Overlapping pair projectors on a strip of four triangles

Each site has d states, and Pᵢⱼ projects two sites on the pair state (i,j) = Σₖ|kk⟩/√d. Enclose the lowest eigenvalue E₀ of
  (a) H = −3P₁₂ − 4P₁₃ − 3P₂₃ − 2P₂₄ − 2P₃₄ − 2P₃₅ − 3P₄₅ − 4P₄₆ − 3P₅₆, with d = 3
  (b) H = −3P₁₂ − 4P₁₃ − 4P₂₃ − 4P₂₄ − 4P₃₄ − 4P₃₅ − 4P₄₅ − 4P₄₆ − 3P₅₆, with d = 3
  (c) H = −2P₁₂ − 3P₁₃ − P₂₃ − P₂₄ − 3P₃₄ − P₃₅ − P₄₅ − 3P₄₆ − 2P₅₆, with d = 4

Bounds, including intermediate ones, are rounded outwards (lower ones down, upper ones up). Percentages come from the rounded numbers as printed.

(a) Giving each term its own lowest eigenvalue, E₀ ≥ −26. Two projectors that share a site obey PP′P = P/d², so their ranges overlap by 1/d. Divide each bond's coupling into weights w for its two ends. Around one site, Σ wP is then at most the top eigenvalue of the Gram matrix with diagonal w and other entries √(ww′)/d. That matrix is diagonal plus rank one, so a number λ, no less than any w, is at least that eigenvalue if Σ w/(dλ − (d − 1)w) ≤ 1. Split −H into the left sides of
  2P₁₂ + 2P₁₃ ≤ 8/3, as 2/4 + 2/4 = 1
  P₁₂ + P₂₃ + (1/2)P₂₄ ≤ 1.46, as 1/2.38 + 1/2.38 + 0.5/3.38 ≤ 0.9883
  2P₁₃ + 2P₂₃ + P₃₄ + (3/2)P₃₅ ≤ 3.35, as 2/6.05 + 2/6.05 + 1/8.05 + 1.5/7.05 ≤ 0.9982
  (3/2)P₂₄ + P₃₄ + 2P₄₅ + 2P₄₆ ≤ 3.35, as 1.5/7.05 + 1/8.05 + 2/6.05 + 2/6.05 ≤ 0.9982
  (1/2)P₃₅ + P₄₅ + P₅₆ ≤ 1.46, as 0.5/3.38 + 1/2.38 + 1/2.38 ≤ 0.9883
  2P₄₆ + 2P₅₆ ≤ 8/3, as 2/4 + 2/4 = 1
So E₀ ≥ −2243/150 ≥ −14.9534.

For an upper bound, take a + b + c with a = (1,2)(3,5)(4,6), b = (1,3)(2,4)(5,6), c = (1,2)(3,4)(5,6). Two such products, drawn together, form loops, and overlap by d^(loops − pairs). Pᵢⱼ multiplies that by 1 if i and j are an odd number of steps apart on a loop, by 1/d if an even number, and by 1/d² if on different loops. So
  ⟨a|H|a⟩ = −(9 + 17/9) = −98/9
  ⟨a|b⟩ = 1/9, ⟨a|H|b⟩ = −(1/9)(20 + 6/3) = −22/9
  ⟨a|c⟩ = 1/3, ⟨a|H|c⟩ = −(1/3)(14 + 3/3 + 9/9) = −16/3
  ⟨b|H|b⟩ = −(9 + 17/9) = −98/9
  ⟨b|c⟩ = 1/3, ⟨b|H|c⟩ = −(1/3)(14 + 3/3 + 9/9) = −16/3
  ⟨c|H|c⟩ = −(8 + 18/9) = −10
and ⟨H⟩ = [−98/9 + 2·(−22/9) + 2·(−16/3) − 98/9 + 2·(−16/3) − 10]/[1 + 2·(1/9) + 2·(1/3) + 1 + 2·(1/3) + 1] = −522/41 ≤ −12.7317.

Hence −14.9534 ≤ E₀ ≤ −12.7317, a gap of 23% of the trial energy's depth below the spectrum's mean (at −26/9). Numerically (uncertified) E₀ ≈ −13.6860, so the lower bound has 57% of the slack.

(b) Term by term, E₀ ≥ −34. Split −H into the left sides of
  P₁₂ + P₁₃ ≤ 4/3, as 1/2 + 1/2 = 1
  2P₁₂ + (3/2)P₂₃ + (3/2)P₂₄ ≤ 2.82, as 2/4.46 + 1.5/5.46 + 1.5/5.46 ≤ 0.9979
  3P₁₃ + (5/2)P₂₃ + 2P₃₄ + (5/2)P₃₅ ≤ 5.05, as 3/9.15 + 2.5/10.15 + 2/11.15 + 2.5/10.15 ≤ 0.9999
  (5/2)P₂₄ + 2P₃₄ + (5/2)P₄₅ + 3P₄₆ ≤ 5.05, as 2.5/10.15 + 2/11.15 + 2.5/10.15 + 3/9.15 ≤ 0.9999
  (3/2)P₃₅ + (3/2)P₄₅ + 2P₅₆ ≤ 2.82, as 1.5/5.46 + 1.5/5.46 + 2/4.46 ≤ 0.9979
  P₄₆ + P₅₆ ≤ 4/3, as 1/2 + 1/2 = 1
So E₀ ≥ −2761/150 ≥ −18.4067.

For an upper bound, take a + b + c with a = (1,2)(3,5)(4,6), b = (1,3)(2,4)(5,6), c = (1,2)(3,4)(5,6). So
  ⟨a|H|a⟩ = −(11 + 23/9) = −122/9
  ⟨a|b⟩ = 1/9, ⟨a|H|b⟩ = −(1/9)(26 + 8/3) = −86/27
  ⟨a|c⟩ = 1/3, ⟨a|H|c⟩ = −(1/3)(18 + 4/3 + 12/9) = −62/9
  ⟨b|H|b⟩ = −(11 + 23/9) = −122/9
  ⟨b|c⟩ = 1/3, ⟨b|H|c⟩ = −(1/3)(18 + 4/3 + 12/9) = −62/9
  ⟨c|H|c⟩ = −(10 + 24/9) = −38/3
and ⟨H⟩ = [−122/9 + 2·(−86/27) + 2·(−62/9) − 122/9 + 2·(−62/9) − 38/3]/[1 + 2·(1/9) + 2·(1/3) + 1 + 2·(1/3) + 1] = −1990/123 ≤ −16.1788.

Hence −18.4067 ≤ E₀ ≤ −16.1788, a gap of 18% of the trial energy's depth below the spectrum's mean (at −34/9). Numerically E₀ ≈ −17.3165, so the upper bound has 51% of the slack.

(c) Term by term, E₀ ≥ −17. Split −H into the left sides of
  2P₁₂ + (3/2)P₁₃ ≤ 2.25, as 2/3 + 1.5/4.5 = 1
  (3/2)P₁₃ + P₂₃ + (3/2)P₃₄ + P₃₅ ≤ 2.25, as 1.5/4.5 + 1/6 + 1.5/4.5 + 1/6 = 1
  P₂₄ + (3/2)P₃₄ + P₄₅ + (3/2)P₄₆ ≤ 2.25, as 1/6 + 1.5/4.5 + 1/6 + 1.5/4.5 = 1
  (3/2)P₄₆ + 2P₅₆ ≤ 2.25, as 1.5/4.5 + 2/3 = 1
So E₀ ≥ −9.

For an upper bound, take 2a + b + c with a = (1,2)(3,4)(5,6), b = (1,2)(3,5)(4,6), c = (1,3)(2,4)(5,6). So
  ⟨a|H|a⟩ = −(7 + 10/16) = −61/8
  ⟨a|b⟩ = 1/4, ⟨a|H|b⟩ = −(1/4)(11 + 1/4 + 5/16) = −185/64
  ⟨a|c⟩ = 1/4, ⟨a|H|c⟩ = −(1/4)(11 + 1/4 + 5/16) = −185/64
  ⟨b|H|b⟩ = −(6 + 11/16) = −107/16
  ⟨b|c⟩ = 1/16, ⟨b|H|c⟩ = −(1/16)(15 + 2/4) = −31/32
  ⟨c|H|c⟩ = −(6 + 11/16) = −107/16
and ⟨H⟩ = [4·(−61/8) + 4·(−185/64) + 4·(−185/64) − 107/16 + 2·(−31/32) − 107/16]/[4 + 4·(1/4) + 4·(1/4) + 1 + 2·(1/16) + 1] = −1103/130 ≤ −8.4846.

Hence −9 ≤ E₀ ≤ −8.4846, a gap of 6.9% of the trial energy's depth below the spectrum's mean (at −17/16). Numerically E₀ ≈ −8.6692, so the lower bound has 64% of the slack.